Casimir bounds for a Heisenberg magnet in a field on a graph of five sites and six bonds

Site i has spin sᵢ and spin vector Sᵢ (ħ = 1). Enclose the lowest eigenvalue E₀ of
  H = 2S₁·S₂ + 2S₁·S₃ + 2S₂·S₃ + 2S₂·S₄ + 2S₃·S₄ + S₄·S₅ − (5/2)Σᵢ Sᵢᶻ, with all spins 1/2

Bounds are rounded outwards (lower ones down, upper ones up). Percentages come from the rounded numbers as printed.

Giving each term its own lowest eigenvalue, E₀ ≥ −29/2. Larger blocks can do better, and the addition of angular momenta solves some of them.

If the spins of two groups of sites add up to p ≥ q, the scalar product of their spin vectors is at least −q(p + 1). Two groups of sites whose spins add up to p and q have, at total spin S, a scalar product of at least [S(S+1) − p(p+1) − q(q+1)]/2. When a block's field μ equals one of its allowed values of S, S(S+1)/2 − μS is least there. Allowing single bonds to take shares of the field, write H as the sum of the left sides in
  (3/2)(−S₅ᶻ) ≥ −3/4
  2[S₁·S₂ − (S₁ + S₂)ᶻ] ≥ 2[(2 − 2·(3/4))/2 − 1] = −3/2
  (3/2)S₁·S₃ ≥ −(3/2)·(1/2)·(3/2) = −9/8
  (1/2)[S₁·S₃ − (S₁ + S₃)ᶻ] ≥ (1/2)[(2 − 2·(3/4))/2 − 1] = −3/8
  (3/2)S₂·S₃ ≥ −9/8
  (1/2)[S₂·S₃ − (S₂ + S₃)ᶻ] ≥ −3/8
  2S₂·S₄ ≥ −2·(1/2)·(3/2) = −3/2
  (1/2)S₃·S₄ ≥ −(1/2)·(1/2)·(3/2) = −3/8
  (3/2)[S₃·S₄ − (S₃ + S₄)ᶻ] ≥ (3/2)[(2 − 2·(3/4))/2 − 1] = −9/8
  S₄·S₅ − (S₄ + S₅)ᶻ ≥ (2 − 2·(3/4))/2 − 1 = −3/4
The shared terms add up: −3/2 − 1 = −5/2 for S₅ᶻ, S₄ᶻ; −2 − 1/2 = −5/2 for S₁ᶻ, S₂ᶻ; 3/2 + 1/2 = 2 for S₁·S₃, S₂·S₃; −1/2 − 1/2 − 3/2 = −5/2 for S₃ᶻ; 1/2 + 3/2 = 2 for S₃·S₄. So E₀ ≥ −9.

Allowing stars (a site with some of its neighbours), write H as the sum of the left sides in
  −S₅ᶻ ≥ −1/2
  S₁·S₂ − (S₁ + S₂)ᶻ ≥ −3/4
  (3/2)[S₁·S₃ − (S₁ + S₃)ᶻ] ≥ −9/8
  S₃·S₄ − (S₃ + S₄)ᶻ ≥ −3/4
  S₂·(S₁ + S₃ + S₄) ≥ −(1/2)·(5/2) = −5/4
  (1/2)S₃·(S₂ + S₄) ≥ −(1/2)·(1/2)·2 = −1/2
  (1/2)S₃·(S₁ + S₂ + S₄) ≥ −(1/2)·(1/2)·(5/2) = −5/8
  S₄·(S₂ + S₅) − (3/2)(S₂ + S₄ + S₅)ᶻ ≥ (15/4 − 3/4 − 2)/2 − 9/4 = −7/4
Here −1 − 1·(3/2) = −5/2 for S₅ᶻ, S₂ᶻ, S₄ᶻ; 1 + 1 = 2 for S₁·S₂, S₂·S₄; −1 − 3/2 = −5/2 for S₁ᶻ; 3/2 + 1/2 = 2 for S₁·S₃; −3/2 − 1 = −5/2 for S₃ᶻ; 1 + 1/2 + 1/2 = 2 for S₃·S₄, S₂·S₃. So E₀ ≥ −29/4 = −7.25.

Over all pairs of a group with total spin S, Σ Sᵢ·Sⱼ = [S(S+1) − Σ sᵢ(sᵢ+1)]/2. Allowing fully connected groups, write H as the sum of the left sides in
  (7/6)(−S₅ᶻ) ≥ −7/12
  (5/4)[S₁·S₂ − (S₁ + S₂)ᶻ] ≥ (5/4)[(2 − 2·(3/4))/2 − 1] = −15/16
  (5/4)[S₁·S₃ − (S₁ + S₃)ᶻ] ≥ −15/16
  (5/12)[S₂·S₄ − (S₂ + S₄)ᶻ] ≥ (5/12)[(2 − 2·(3/4))/2 − 1] = −5/16
  (5/12)[S₃·S₄ − (S₃ + S₄)ᶻ] ≥ −5/16
  (1/3)[S₄·S₅ − (S₄ + S₅)ᶻ] ≥ (1/3)[(2 − 2·(3/4))/2 − 1] = −1/4
  (1/3)[S₄·(S₂ + S₅) − (3/2)(S₂ + S₄ + S₅)ᶻ] ≥ (1/3)[(15/4 − 3/4 − 2)/2 − 9/4] = −7/12
  (1/3)[S₄·(S₃ + S₅) − (3/2)(S₃ + S₄ + S₅)ᶻ] ≥ −7/12
  (3/4)[S₁·S₂ + S₁·S₃ + S₂·S₃] ≥ (3/4)(3/4 − 3·(3/4))/2 = −9/16
  (37/36)[S₂·S₃ + S₂·S₄ + S₃·S₄] ≥ (37/36)(3/4 − 3·(3/4))/2 = −37/48
  (2/9)[S₂·S₃ + S₂·S₄ + S₃·S₄ − (3/2)(S₂ + S₃ + S₄)ᶻ] ≥ (2/9)[(15/4 − 3·(3/4))/2 − 9/4] = −1/3
Here −7/6 − 1/3 − (1/3)·(3/2) − (1/3)·(3/2) = −5/2 for S₅ᶻ; 5/4 + 3/4 = 2 for S₁·S₂, S₁·S₃; −5/4 − 5/4 = −5/2 for S₁ᶻ; −5/4 − 5/12 − (1/3)·(3/2) − (2/9)·(3/2) = −5/2 for S₂ᶻ, S₃ᶻ; 5/12 + 1/3 + 37/36 + 2/9 = 2 for S₂·S₄, S₃·S₄; −5/12 − 5/12 − 1/3 − (1/3)·(3/2) − (1/3)·(3/2) − (2/9)·(3/2) = −5/2 for S₄ᶻ; 1/3 + 1/3 + 1/3 = 1 for S₄·S₅; 3/4 + 37/36 + 2/9 = 2 for S₂·S₃. So E₀ ≥ −37/6 ≥ −6.1667.

Allowing bipartite blocks (two groups with every bond between them), write H as the sum of the left sides in
  (3/2)(−S₅ᶻ) ≥ −3/4
  S₄·S₅ − (S₄ + S₅)ᶻ ≥ −3/4
  (1/7)[S₂·(S₁ + S₄) − (3/2)(S₁ + S₂ + S₄)ᶻ] ≥ (1/7)[(15/4 − 3/4 − 2)/2 − 9/4] = −1/4
  (1/7)[S₃·(S₁ + S₄) − (3/2)(S₁ + S₃ + S₄)ᶻ] ≥ −1/4
  (4/21)[S₁·S₂ + S₁·S₃ + S₂·S₃] ≥ (4/21)(3/4 − 3·(3/4))/2 = −1/7
  (17/21)[S₁·S₂ + S₁·S₃ + S₂·S₃ − (3/2)(S₁ + S₂ + S₃)ᶻ] ≥ (17/21)[(15/4 − 3·(3/4))/2 − 9/4] = −17/14
  (6/7)[S₂·S₃ + S₂·S₄ + S₃·S₄] ≥ (6/7)(3/4 − 3·(3/4))/2 = −9/14
  (1/7)[S₂·S₃ + S₂·S₄ + S₃·S₄ − (3/2)(S₂ + S₃ + S₄)ᶻ] ≥ (1/7)[(15/4 − 3·(3/4))/2 − 9/4] = −3/14
  (6/7)[(S₁ + S₄)·(S₂ + S₃) − (S₁ + S₂ + S₃ + S₄)ᶻ] ≥ (6/7)[(2 − 2·2)/2 − 1] = −12/7
Here −3/2 − 1 = −5/2 for S₅ᶻ; −1 − (1/7)·(3/2) − (1/7)·(3/2) − (1/7)·(3/2) − 6/7 = −5/2 for S₄ᶻ; 1/7 + 4/21 + 17/21 + 6/7 = 2 for S₁·S₂, S₁·S₃; 1/7 + 6/7 + 1/7 + 6/7 = 2 for S₂·S₄, S₃·S₄; −(1/7)·(3/2) − (17/21)·(3/2) − (1/7)·(3/2) − 6/7 = −5/2 for S₂ᶻ, S₃ᶻ; −(1/7)·(3/2) − (1/7)·(3/2) − (17/21)·(3/2) − 6/7 = −5/2 for S₁ᶻ; 4/21 + 17/21 + 6/7 + 1/7 = 2 for S₂·S₃. So E₀ ≥ −83/14 ≥ −5.9286.

For an upper bound, take the state with
  S₁ + S₄ (spin 1) and S₂ + S₃ (spin 1) coupled to spin 1 up, with scalar product −1 and ⟨S₁ᶻ⟩ = ⟨S₂ᶻ⟩ = ⟨S₃ᶻ⟩ = ⟨S₄ᶻ⟩ = 1/4
  S₅ᶻ = 1/2
In a group of sites at its largest spin p, Sᵢ acts as sᵢ/p times the group's spin, and an inner bond gives sᵢsⱼ. The moments follow from a rule: if spins p and q are coupled to total spin S with Sᶻ = S, the first has the mean z component [S(S+1) + p(p+1) − q(q+1)]/(2S + 2). A bond between separate factors of the state gives ⟨Sᵢᶻ⟩⟨Sⱼᶻ⟩. This gives ⟨H⟩ = 2·(−1/4) + 2·(−1/4) + 2·(1/4) + 2·(−1/4) + 2·(−1/4) + (1/4)·(1/2) − (5/2)·(3/2) = −41/8 = −5.125.

Hence −5.9286 ≤ E₀ ≤ −5.125, a gap of 16% of the trial energy's depth below the spectrum's mean (at 0). Numerically (uncertified) E₀ ≈ −5.1701, so the lower bound has 94% of the slack.